Bounds on ground-state correlations in the t–J model on the plaquette ladder at n = 7/8

Spin-½ electrons move on an infinite one-dimensional lattice with sites A, B, C and D in each cell, and the operators c are projected so that no site is doubly occupied. Each cell's bonds, with the far end's cell offset in brackets, are of three types:
  α (in plaquettes): A–B, C–D, with t = 1, J = 0.4
  β (in plaquettes): A–C, B–D, with t = 1, J = 0.4
  γ (between plaquettes): B–A(1), D–C(1), with t = 0.3, J = 0.04
Each site has three bonds.

  H = Σ_bonds [−t T_ij + J(S_i·S_j − (1/4) n_i n_j)],

with T_ij = Σ_σ (c†_iσ c_jσ + h.c.), n_i = n_i↑ + n_i↓ and S_i the spin at i. There are n = 7/8 electrons per site, or 7/2 per cell, and e is the ground-state energy per site. What can be proved about ⟨S(B0)·S(A1)⟩ and ⟨T(A0,C0)⟩ and about other local means, in any ground state averaged over the translations and point symmetries of H? Sites are named by position, so B1 is site B of cell 1.

Bounds and proved ranges are rounded outwards (lower ends down, upper ends up), and a tiny safety margin can shift even round values. Percentages and ratios come from the printed numbers.

Averaging also over spin rotations changes none of the means bounded here. The state's expectation values (moments) have the given density, and obey four more kinds of constraint. Minimizing and maximizing a mean over all symmetric moments that do so is a semidefinite program, whose dual certifies the range.

Positivity: ⟨O†O⟩ ≥ 0 for every O on one bond, and for all linear combinations of the following. Operators are taken from windows: those of radius 0 to 5, counted in bonds, around the site A0 hold 1, 4, 8, 12, 16 and 20 sites. The largest supplies c_i. That of radius 2 supplies S_i; n_i; c†_i c_j; c_i c_j; ñ_i c_j; S_i c_j; S_i S_j. Here a pair i, j is a bond; ñ_i = n_i − 2/3. Adjoints and all spin components are included. These involve 600 moments and give e ≥ −0.4708.

Energy: a ground state lies below every trial state. Uncorrelated sites, filled at random, have energy about −0.0804. A Fermi sea with one fixed spin direction on each site in a quadrupled cell (a net spin of 0.12 per site, densities that differ by up to 0.26 on equivalent sites) gives e ≤ −0.3569. Matrix-product states of bond dimension 16, 40 and 100 give e ≤ −0.4396, −0.4408 and −0.4410. So the moments' energy is held below −0.4410.

Stationarity: ⟨[H, O]⟩ = 0 for every number-conserving O. A search among O of low degree gave five independent equations with no new moments.

Stability: the state is a ground state of H − μN for some chemical potential μ, so ⟨O†[H − μN, O]⟩ ≥ 0. This is imposed for linear combinations of one-site operators from the window of radius 2. Since μ is unknown, they have to conserve N. For Hermitian O it is the sum rule ⟨[O, [H, O]]⟩ ≥ 0:
  O = n(B0) gives ⟨T(A0,B0)⟩ + ⟨T(B0,D0)⟩ + 0.3⟨T(B0,A1)⟩ ≥ 0;
  O = Sᶻ(B0) gives 0.25⟨T(A0,B0)⟩ − (4/15)⟨S(A0)·S(B0)⟩ + 0.25⟨T(B0,D0)⟩ − (4/15)⟨S(B0)·S(D0)⟩ + 0.075⟨T(B0,A1)⟩ − (2/75)⟨S(B0)·S(A1)⟩ ≥ 0.

The table has the proved ranges as constraints are added, and then as some are weakened again.
constraints | ⟨S(B0)·S(A1)⟩ | ⟨T(A0,C0)⟩ | seconds
single bonds and energy | −0.657 to 0.219 | −0.103 to 0.251 | <0.1
positivity and energy | −0.435 to 0.198 | 0.101 to 0.251 | 1
+ stationarity | −0.434 to 0.198 | 0.101 to 0.251 | 1
+ stability | −0.434 to 0.198 | 0.101 to 0.251 | 1
all four, with the mean-field ceiling −0.3569 | −0.589 to 0.210 | −0.022 to 0.251 | 1
no energy ceiling | −0.657 to 0.210 | −0.022 to 0.251 | 1
no energy ceiling and no stability | −0.657 to 0.219 | −0.251 to 0.251 | 1
For ⟨S(B0)·S(A1)⟩, stationarity narrows the range hardly at all. With no ceiling it is 1.4 times as wide. For ⟨T(A0,C0)⟩, stationarity leaves the range as it is. With no ceiling it is 1.8 times as wide, and there stability cuts 46% of the range.

With all constraints, the proved ranges are these, beside uncertified values.
mean | bonds apart | proved range | best trial state | mean field
⟨T(A0,C0)⟩ | 1 | 0.101 to 0.251 | 0.193 | 0.249
⟨T(B0,A1)⟩ | 1 | 0.000 to 0.251 | 0.161 | 0.024
⟨T(A0,B0)⟩ | 1 | 0.105 to 0.251 | 0.201 | 0.248
⟨T(A0,D0)⟩ | 2 | −0.243 to 0.166 | 0.075 | −0.248
⟨T(A0,A1)⟩ | 2 | −0.282 to 0.257 | 0.008 | −0.008
⟨S(B0)·S(A1)⟩ | 1 | −0.434 to 0.198 | −0.007 | −0.068
⟨S(A0)·S(B0)⟩ | 1 | −0.555 to −0.002 | −0.368 | −0.062
⟨S(A0)·S(C0)⟩ | 1 | −0.550 to 0.017 | −0.329 | −0.062
⟨S(A0)·S(A1)⟩ | 2 | −0.432 to 0.250 | −0.018 | 0.058
⟨S(A0)·S(D0)⟩ | 2 | −0.190 to 0.250 | 0.105 | 0.188
⟨S(D0)·S(A1)⟩ | 2 | −0.415 to 0.250 | −0.016 | 0.059
⟨n(A0) n(B0)⟩ | 1 | 0.749 to 0.805 | 0.762 | 0.750
⟨n(B0) n(A1)⟩ | 1 | 0.749 to 0.820 | 0.758 | 0.765
⟨n(A0) n(C0)⟩ | 1 | 0.749 to 0.806 | 0.763 | 0.750
⟨n(D0) n(A1)⟩ | 2 | 0.699 to 0.831 | 0.761 | 0.765
⟨n(A0) n(A1)⟩ | 2 | 0.702 to 0.828 | 0.760 | 0.766

The sign of the spin correlation is antiferromagnetic for ⟨S(A0)·S(B0)⟩, and left open for ⟨S(B0)·S(A1)⟩, ⟨S(A0)·S(C0)⟩, ⟨S(A0)·S(A1)⟩, ⟨S(A0)·S(D0)⟩ and ⟨S(D0)·S(A1)⟩. The ranges exclude the mean-field value of ⟨T(A0,D0)⟩. The energy itself is known to 8.3% of the 0.3606 gained over the uncorrelated sites: −0.4708 ≤ e ≤ −0.4410.